Cluster expansion of a lattice gas on the stacked honeycomb lattice: how to share the energy among clusters

The infinite stacked honeycomb lattice consists of the integer points (x, y, z) with x − y not divisible by 3, with metric R² = x² + xy + y² + 2z². Each site has an occupation n = 0 or 1, and H = Σ V nᵢnⱼ + Σ W nᵢnⱼnₖ − Σ μ nᵢ, counting each pair once, with couplings labelled by symmetry class. W₁ acts on every image of the triangle (1,0,0), (2,0,0), (0,1,0) (3 per site). W₂ acts on every image of the right triangle (1,0,0), (0,1,0), (1,0,1) (6 per site).

class | R² | example | pairs per site
1 | 1 | (1,0,0) to (0,1,0) | 3/2
2 | 2 | (1,0,0) to (1,0,1) | 1

Bound the ground-state energy per site, E₀, for (V₁, V₂, W₁, W₂, μ) = (4, −1, −2, 1, 3), (8, 4, −1, 1, 38) and (6, 3, −1, 1, 19).

With spatial averages θ = ⟨n⟩, P = ⟨nᵢnⱼ⟩ and T = ⟨nᵢnⱼnₖ⟩, the energy per site is E = (3/2)V₁P₁ + V₂P₂ + 3W₁T₁ + 6W₂T₂ − μθ. If a cluster's energy ε averages to E over its symmetry images, then E₀ ≥ min ε. Equal shares divide each coefficient by the number of such terms in the cluster. Optimized shares, from a linear program, move weight between terms that are congruent under the lattice's symmetries. Consistent marginals also allow differences of congruent products that are not in H, which average to zero too. Every bound is checked exactly on all states. The clusters need not be nested, and a site's letter also stands for its value.

sites | cluster | terms in θ, P₁, P₂, T₁, T₂ | states up to symmetry
6 | a (1,0,−1), b (1,−1,0), c (1,0,0), d (2,0,0), e (0,1,0), f (1,0,1) | 6, 3, 2, 3, 6 | 24
8 | a (1,−1,0), b (1,0,0), c (2,0,0), d (0,1,0), e (1,−1,1), f (1,0,1), g (2,0,1), k (0,1,1) | 8, 6, 4, 6, 12 | 46
9 | a (1,−1,0), b (1,0,0), c (2,0,0), d (0,1,0), e (1,0,1), f (1,−1,2), g (1,0,2), k (2,0,2), l (0,1,2) | 9, 6, 2, 6, 6 | 92
12 | a (1,0,0), b (2,0,0), c (0,1,0), d (2,1,0), e (0,2,0), f (1,2,0), g (1,0,1), k (2,0,1), l (0,1,1), m (2,1,1), o (0,2,1), p (1,2,1) | 12, 12, 6, 12, 24 | 237

The 6-site cluster can be checked by hand. The table below lists its states up to symmetry, with their sums of the terms in θ, P₁, P₂, T₁, T₂, and their energies.
For (4, −1, −2, 1, 3), equal shares for (θ, P₁, P₂, T₁, T₂) are (−1/2, 2, −1/2, −2, 1), which gives ε₁ ≥ −5/2. Adding (1/6)(a + f) − (1/18)(b + d + e) − (1/6)c, which averages to 0, gives ε₁′ ≥ −7/3.
For (8, 4, −1, 1, 38), equal shares are (−19/3, 4, 2, −1, 1), which gives ε₂ ≥ −95/3. Adding (7/3)(a + f) + 2(b + d + e) − (32/3)c, which averages to 0, gives ε₂′ ≥ −21.
For (6, 3, −1, 1, 19), equal shares are (−19/6, 3, 3/2, −1, 1), which gives ε₃ ≥ −95/6. Adding (3/2)(a + f) + (19/18)(b + d + e) − (37/6)c, which averages to 0, gives ε₃′ ≥ −29/3.

abcdef | sums of its terms | 2ε₁ | 18ε₁′ | 3ε₂ | 3ε₂′ | 6ε₃ | 18ε₃′
000000 | 0, 0, 0, 0, 0 | 0 | 0 | 0 | 0 | 0 | 0
000001 | 1, 0, 0, 0, 0 | −1 | −6 | −19 | −12 | −19 | −30
000010 | 1, 0, 0, 0, 0 | −1 | −10 | −19 | −13 | −19 | −38
000011 | 2, 0, 0, 0, 0 | −2 | −16 | −38 | −25 | −38 | −68
000110 | 2, 0, 0, 0, 0 | −2 | −20 | −38 | −26 | −38 | −76
000111 | 3, 0, 0, 0, 0 | −3 | −26 | −57 | −38 | −57 | −106
001000 | 1, 0, 0, 0, 0 | −1 | −12 | −19 | −51 | −19 | −168
001001 | 2, 0, 1, 0, 0 | −3 | −27 | −32 | −57 | −29 | −171
001010 | 2, 1, 0, 0, 0 | 2 | 14 | −26 | −52 | −20 | −152
001011 | 3, 1, 1, 0, 1 | 2 | 17 | −36 | −55 | −24 | −137
001110 | 3, 2, 0, 1, 0 | 1 | 4 | −36 | −56 | −27 | −154
001111 | 4, 2, 1, 1, 2 | 3 | 25 | −43 | −56 | −25 | −121
010110 | 3, 0, 0, 0, 0 | −3 | −30 | −57 | −39 | −57 | −114
010111 | 4, 0, 0, 0, 0 | −4 | −36 | −76 | −51 | −76 | −144
011110 | 4, 3, 0, 3, 0 | −4 | −42 | −49 | −63 | −40 | −174
011111 | 5, 3, 1, 3, 3 | 0 | −3 | −53 | −60 | −32 | −123
100001 | 2, 0, 0, 0, 0 | −2 | −12 | −38 | −24 | −38 | −60
100011 | 3, 0, 0, 0, 0 | −3 | −22 | −57 | −37 | −57 | −98
100111 | 4, 0, 0, 0, 0 | −4 | −32 | −76 | −50 | −76 | −136
101001 | 3, 0, 2, 0, 0 | −5 | −42 | −45 | −63 | −39 | −174
101011 | 4, 1, 2, 0, 2 | 2 | 20 | −46 | −58 | −28 | −122
101111 | 5, 2, 2, 1, 4 | 5 | 46 | −50 | −56 | −23 | −88
110111 | 5, 0, 0, 0, 0 | −5 | −42 | −95 | −63 | −95 | −174
111111 | 6, 3, 2, 3, 6 | 4 | 36 | −57 | −57 | −24 | −72

For (4, −1, −2, 1, 3), take particles only where x − y ≡ 1 mod 3 (2-site cell, space group P-6m2). Its moments (θ, P₁, P₂, T₁, T₂) are (1/2, 0, 1/2, 0, 0), so E₀ ≤ −2. The table gives a lowest state of each cluster under equal shares, and its lower bounds. Gaps, in brackets, are relative to the ordering energy (a uniformly random configuration’s energy minus this one’s), −1/4 + 2 = 7/4. Consistent marginals gain nothing over optimized shares on these clusters. An entry “same” repeats the bound to its left.

sites | lowest state | equal | optimized
6 | 101001 | −5/2 (29%) | −7/3 (19%)
8 | 10111011 | −3 (57%) | −2
9 | 111101111 | −8/3 (38%) | −7/3 (19%)
12 | 011001011001 | −2 | same

So E₀ = −2. On 6 sites equal shares pick 101001, which, averaged over the cluster's symmetries, gives ⟨b⟩ = 0 but ⟨a⟩ = 1, although these are congruent.

For (8, 4, −1, 1, 38), take vacancies only where 2x − 2y + 3z ≡ 1 mod 6 (4-site cell, space group P-6m2). Its moments are (3/4, 1/2, 1/2, 1/2, 1/4), so E₀ ≤ −41/2. Gaps, in brackets, are relative to the ordering energy, −117/8 + 41/2 = 47/8. Consistent marginals gain nothing over optimized shares on these clusters.

sites | lowest state | equal | optimized
6 | 110111 | −95/3 (190%) | −21 (8.5%)
8 | 10111011 | −51/2 (85%) | −41/2
9 | 101111011 | −266/9 (154%) | −21 (8.5%)
12 | 011001111111 | −41/2 | same

So E₀ = −41/2. On 6 sites equal shares pick 110111, which gives ⟨c⟩ = 0 but ⟨a⟩ = 1.

For (6, 3, −1, 1, 19), take particles only where 2x − 2y + 3z ≡ 1, 2 mod 6 (4-site cell, space group P6₃/mmc). Its moments are (1/2, 0, 0, 0, 0), so E₀ ≤ −19/2. Gaps, in brackets, are relative to the ordering energy, −49/8 + 19/2 = 27/8. Consistent marginals gain nothing over optimized shares on these clusters.

sites | lowest state | equal | optimized
6 | 110111 | −95/6 (188%) | −29/3 (4.9%)
8 | 10111011 | −12 (74%) | −19/2
9 | 101111011 | −133/9 (156%) | −29/3 (4.9%)
12 | 011001100110 | −19/2 | same

So E₀ = −19/2.

The linear programs for the two largest clusters took 0.07 s on 9 sites and 0.09 s on 12 sites.